The Neumann gap of a polyomino of 25 squares

· · · · · A B ·
· · C · D E F G
H I J K L M N O
P Q R S T U V ·
W X · · · Y · ·

With ∂ψ/∂n = 0 on the boundary of these 25 unit squares, the continuum −∇² has λ₁ = 0. Bound λ₂. Where is its eigenfunction steepest?

Bounds are rounded outwards (lower ones down, upper ones up). Widths come from the printed bounds.

Let m be the mean of ψ on a square. Over adjacent pairs, Σ(m − m′)² ≤ ∫|∇ψ|², and the variance within the squares is at most ∫|∇ψ|²/π². Adding the variances between and within them gives 1/λ₂ ≤ 1/a + 1/π², where a is the gap of the squares' graph Laplacian.

Dropping BF, EM, FN, GO, HP, IQ, JR, KS, MU, NV and WX leaves a tree. Join every pair of squares by its path. By Cauchy–Schwarz, 25/a is at most the largest total length of the paths through one link.

link | smaller side | sizes | each side's summed distances to it | total length
LT | PQRSTUVWXY | 10, 15 | 24, 36 | 10×15 + 15×24 + 10×36 = 870
ST | PQRSWX | 6, 19 | 13, 56 | 6×19 + 19×13 + 6×56 = 697
DL | ABDEFG | 6, 19 | 11, 53 | 6×19 + 19×11 + 6×53 = 641
RS | PQRWX | 5, 20 | 8, 75 | 5×20 + 20×8 + 5×75 = 635
DE | ABEFG | 5, 20 | 6, 72 | 5×20 + 20×6 + 5×72 = 580
QR | PQWX | 4, 21 | 4, 95 | 4×21 + 21×4 + 4×95 = 548
KL | CHIJK | 5, 20 | 8, 57 | 5×20 + 20×8 + 5×57 = 545
JK | CHIJ | 4, 21 | 4, 77 | 4×21 + 21×4 + 4×77 = 476
LM | MNO | 3, 22 | 3, 64 | 3×22 + 22×3 + 3×64 = 324
TU | UVY | 3, 22 | 2, 70 | 3×22 + 22×2 + 3×70 = 320
PQ | PW | 2, 23 | 1, 117 | 2×23 + 23×1 + 2×117 = 303
IJ | HI | 2, 23 | 1, 99 | 2×23 + 23×1 + 2×99 = 267
AE | AB | 2, 23 | 1, 95 | 2×23 + 23×1 + 2×95 = 259
EF | FG | 2, 23 | 1, 95 | 2×23 + 23×1 + 2×95 = 259
MN | NO | 2, 23 | 1, 86 | 2×23 + 23×1 + 2×86 = 241
PW | W | 1, 24 | 0, 140 | 24 + 140 = 164
HI | H | 1, 24 | 0, 122 | 24 + 122 = 146
QX | X | 1, 24 | 0, 119 | 24 + 119 = 143
AB | B | 1, 24 | 0, 118 | 24 + 118 = 142
FG | G | 1, 24 | 0, 118 | 24 + 118 = 142
NO | O | 1, 24 | 0, 109 | 24 + 109 = 133
CJ | C | 1, 24 | 0, 101 | 24 + 101 = 125
UV | V | 1, 24 | 0, 93 | 24 + 93 = 117
UY | Y | 1, 24 | 0, 93 | 24 + 93 = 117

So a ≥ 5/174 and λ₂ ≥ 0.0286. The full Laplacian has the diagonal (2, 2, 1, 2, 4, 4, 2, 2, 3, 4, 3, 4, 4, 4, 2, 3, 4, 3, 3, 3, 4, 2, 2, 2, 1). With 0.1 taken off it, the pivots are 1.90, 1.37, 0.900, 1.90, 2.65, 2.45, 1.49, 1.90, 2.37, 2.37, 2.48, 2.83, 2.81, 2.74, 0.539, 2.23, 2.67, 1.77, 1.51, 1.27, 1.58, −1.46, 1.32, 0.301, 0.0040. Only V's is negative, so a > 0.1 and λ₂ ≥ 0.0989. From above, try a bilinear ψ with these corner values:

  ·   ·   ·   ·   · −12 −13 −13   ·
  ·   ·  10  11  −8 −10 −12 −13 −14
 18  16  12   8  −3  −8 −11 −13 −14
 18  17  13   7   0  −6 −10 −12 −14
 19  18  15   7   0  −7 −10 −11   ·
 19  18  18   ·   ·  −9  −8   ·   ·

Summed from A to Y, ∫|∇ψ|² = (28 + 4 + 40 + 156 + 52 + 16 + 6 + 16 + 102 + 154 + 508 + 220 + 88 + 30 + 16 + 12 + 88 + 304 + 294 + 256 + 76 + 16 + 6 + 36 + 22)/6 = 1273/3, ∫ψ² = (4984 + 5854 + 3796 + 1968 + 3808 + 5410 + 6564 + 10720 + 7620 + 3676 + 574 + 760 + 2800 + 4776 + 6328 + 11670 + 8974 + 4120 + 588 + 508 + 2488 + 4168 + 12324 + 10728 + 2608)/36 = 63907/18 and ∫ψ = 9/4. Without its mean, ψ gives λ₂ ≤ 0.120. On triangles of diameter h, Crouzeix–Raviart elements with Liu's correction, and conforming linear ones, give these lower and upper bounds:

h | edges | lower | upper | width/upper | time
1 | 165 | 0.103 | 0.120 | 14% | 8 ms
1/2 | 630 | 0.1081 | 0.1144 | 5.5% | 20 ms
1/4 | 2460 | 0.1099 | 0.1124 | 2.2% | 40 ms
1/8 | 9720 | 0.11063 | 0.11160 | 0.87% | 0.3 s (also bounding λ₃ to λ₆)

As the last mesh also gives λ₃ ≥ 0.516, the level is simple. An accurate trial state spends these percentages of its kinetic energy in each square, uncertified:

 ·  ·  ·  ·  ·  1 <1  ·
 ·  ·  1  ·  5  3  1 <1
 1  4  8 17 10  4  1 <1
 1  4 11 12 10  3  1  ·
<1  1  ·  ·  ·  1  ·  ·

K, R and S take 40% of it, on 12% of the area.